Ground-state bootstrap of an anharmonic well in a magnetic field

A spinless particle of unit mass and charge moves in ℝ³, with ħ = 1, in a uniform field B = 2 along z. H = ½(p − A)² + V, with A = ½B(−y, x, 0) and
  V = −0.5(x² + y² + z²) + 0.25(x² + y² + z²)² + 0.5(x²y² + x²z² + y²z²) + 0.5x.
Bound the ground energy E₀ on both sides.

Bounds, including those on V and trial energies, are rounded outwards (lower ones down, upper ones up). Widths, growth factors and percentages come from the printed numbers, and keep two significant digits.

Expanded,
  H = 0.5p_x² + 0.5p_y² + 0.5p_z² − xp_y + yp_x + 0.25x⁴ + x²y² + x²z² + 0.25y⁴ + y²z² + 0.25z⁴ − 0.5z² + 0.5x.
Means are averaged over the symmetries z → −z; y → −y with complex conjugation. The equations of motion are
  i[H, x] = p_x + y
  i[H, y] = p_y − x
  i[H, z] = p_z
  i[H, p_x] = p_y − x³ − 2xy² − 2xz² − 0.5
  i[H, p_y] = −p_x − 2x²y − y³ − 2yz²
  i[H, p_z] = −2x²z − 2y²z − z³ + z
and stationarity gives
  O = y: ⟨p_y⟩ − ⟨x⟩ = 0
  O = p_x: ⟨p_y⟩ − ⟨x³⟩ − 2⟨xy²⟩ − 2⟨xz²⟩ − 0.5 = 0
  O = xy: ⟨xp_y⟩ + ⟨yp_x⟩ − ⟨x²⟩ + ⟨y²⟩ = 0
  O = xp_x: ⟨p_x²⟩ + ⟨xp_y⟩ + ⟨yp_x⟩ − ⟨x⁴⟩ − 2⟨x²y²⟩ − 2⟨x²z²⟩ − 0.5⟨x⟩ = 0
  O = yp_y: ⟨p_y²⟩ − ⟨xp_y⟩ − ⟨yp_x⟩ − 2⟨x²y²⟩ − ⟨y⁴⟩ − 2⟨y²z²⟩ = 0
No operator lowers the ground energy, so ⟨O†[H, O]⟩ ≥ 0:
  O = x − iy: −⟨xp_y⟩ + ⟨yp_x⟩ + ⟨x²⟩ + ⟨y²⟩ + 1 ≥ 0
  O = p_x + ip_y: −⟨p_x²⟩ − ⟨p_y²⟩ + ⟨x³p_y⟩ − 2⟨x²yp_x⟩ + 2⟨xy²p_y⟩ + 2⟨xz²p_y⟩ − ⟨y³p_x⟩ − 2⟨yz²p_x⟩ + 0.5⟨p_y⟩ + 2.5⟨x²⟩ + 2.5⟨y²⟩ + 2⟨z²⟩ ≥ 0
  O = p_x − ip_y: ⟨p_x²⟩ + ⟨p_y²⟩ − ⟨x³p_y⟩ + 2⟨x²yp_x⟩ − 2⟨xy²p_y⟩ − 2⟨xz²p_y⟩ + ⟨y³p_x⟩ + 2⟨yz²p_x⟩ − 0.5⟨p_y⟩ + 2.5⟨x²⟩ + 2.5⟨y²⟩ + 2⟨z²⟩ ≥ 0
  O = p_x − ix: −⟨p_x²⟩ + ⟨xp_y⟩ − ⟨yp_x⟩ − ⟨x⁴⟩ − 2⟨x²y²⟩ − 2⟨x²z²⟩ + 1.5⟨x²⟩ + ⟨y²⟩ + ⟨z²⟩ − 0.5⟨x⟩ + 0.5 ≥ 0
  O = p_z − iz: −⟨p_z²⟩ − 2⟨x²z²⟩ − 2⟨y²z²⟩ − ⟨z⁴⟩ + ⟨x²⟩ + ⟨y²⟩ + 2.5⟨z²⟩ ≥ 0
Products of x and p are Weyl-ordered.

The lowest Landau level and V ≥ −0.802, which a sum of squares proves, give E₀ ≥ 0.198.

By themselves, squares O†O with O above weight 2 add nothing, since their leading terms can't cancel. They count in the rows that impose both ⟨O†O⟩ ≥ 0 and ⟨O†[H, O]⟩ ≥ 0. The weights are 1 for x, y and z and 2 for each momentum. The table has the least and greatest ⟨H⟩ that the constraints allow, for all O up to a weight, from exactly checked semidefinite duals. The width between them is relative to E₀ − min V ≈ 2.20.

constraints | free moments | lower | upper | width | seconds
squares only | 24 | 0.96 | none | — | 0.03
both, weight 2 | 23 | 0.96 | 2.02 | 0.48 | 0.06
both, weight 3 | 63 | 1.3893 | 1.453 | 0.029 | 0.3
both, weight 4 | 131 | 1.396066 | 1.39711 | 4.7×10⁻⁴ | 3
both, weight 5 | 261 | 1.39612383 | 1.3961273 | 1.6×10⁻⁶ | 43

A trial state with 24 oscillator states a mode gives E₀ ≤ 1.39612419. With constraints left out at weight 4, each bound's distance from the opposite end of the best interval, [1.39612383, 1.39612419], grows by the factor in brackets:

restriction | lower | upper
momenta appear in no product | 1.359 (×640) | 1.97 (×580)
no product of two momenta | 1.39570 (×7.3) | 1.3976 (×1.5)
no O above weight 2 mixes variables | 1.20 (×3400) | 1.80 (×410)
⟨O†[H, O]⟩ ≥ 0 only to weight 3, stationarity kept | 1.3902 (×100) | 1.453 (×58)
⟨O†O⟩ only to weight 3 | 1.3929 (×55) | 1.419 (×23)

With ⟨H⟩ at most the trial state's energy, the constraints bound other means, beside uncertified values.

mean of | certified at weight 4 | an optimum with squares only
L = xp_y − yp_x | [0.14588, 0.14668] | 0.045
x² + y² | [0.78136, 0.78217] | 0.84
x | [−0.37821, −0.37741] | −0.21
x² − y² | [0.1344, 0.1355] | 0.029
(x² + y²)² | [1.1225, 1.1244] | 1.31

The trial states (x + iy)ᵐ exp(−(x² + y²)/4v − z²/1.48) have energies
  m = 0: 0.25/v + 378159/1480000 + 0.74v + 2.5v² ≤ 1.530 at v = 0.33
  m = 1: 0.5/v − 1101841/1480000 + 1.48v + 7.5v² ≤ 2.040 at v = 0.29
At B = 0, weight 4 and a trial state put the ground energy in [1.044508, 1.044592], so the diamagnetic shift is in [0.3515318, 0.3516162]. Keeping the zero-field state adds B²⟨x² + y²⟩/8 ≈ 0.4469, which is 27% above the shift's upper bound. In other fields, at weight 4:

B | E₀ | ⟨xp_y − yp_x⟩
1 | [1.1395, 1.1413] | [0.0595, 0.0613]
3 | [1.75581, 1.75642] | [0.2792, 0.2811]
4 | [2.17161, 2.17198] | [0.4660, 0.4677]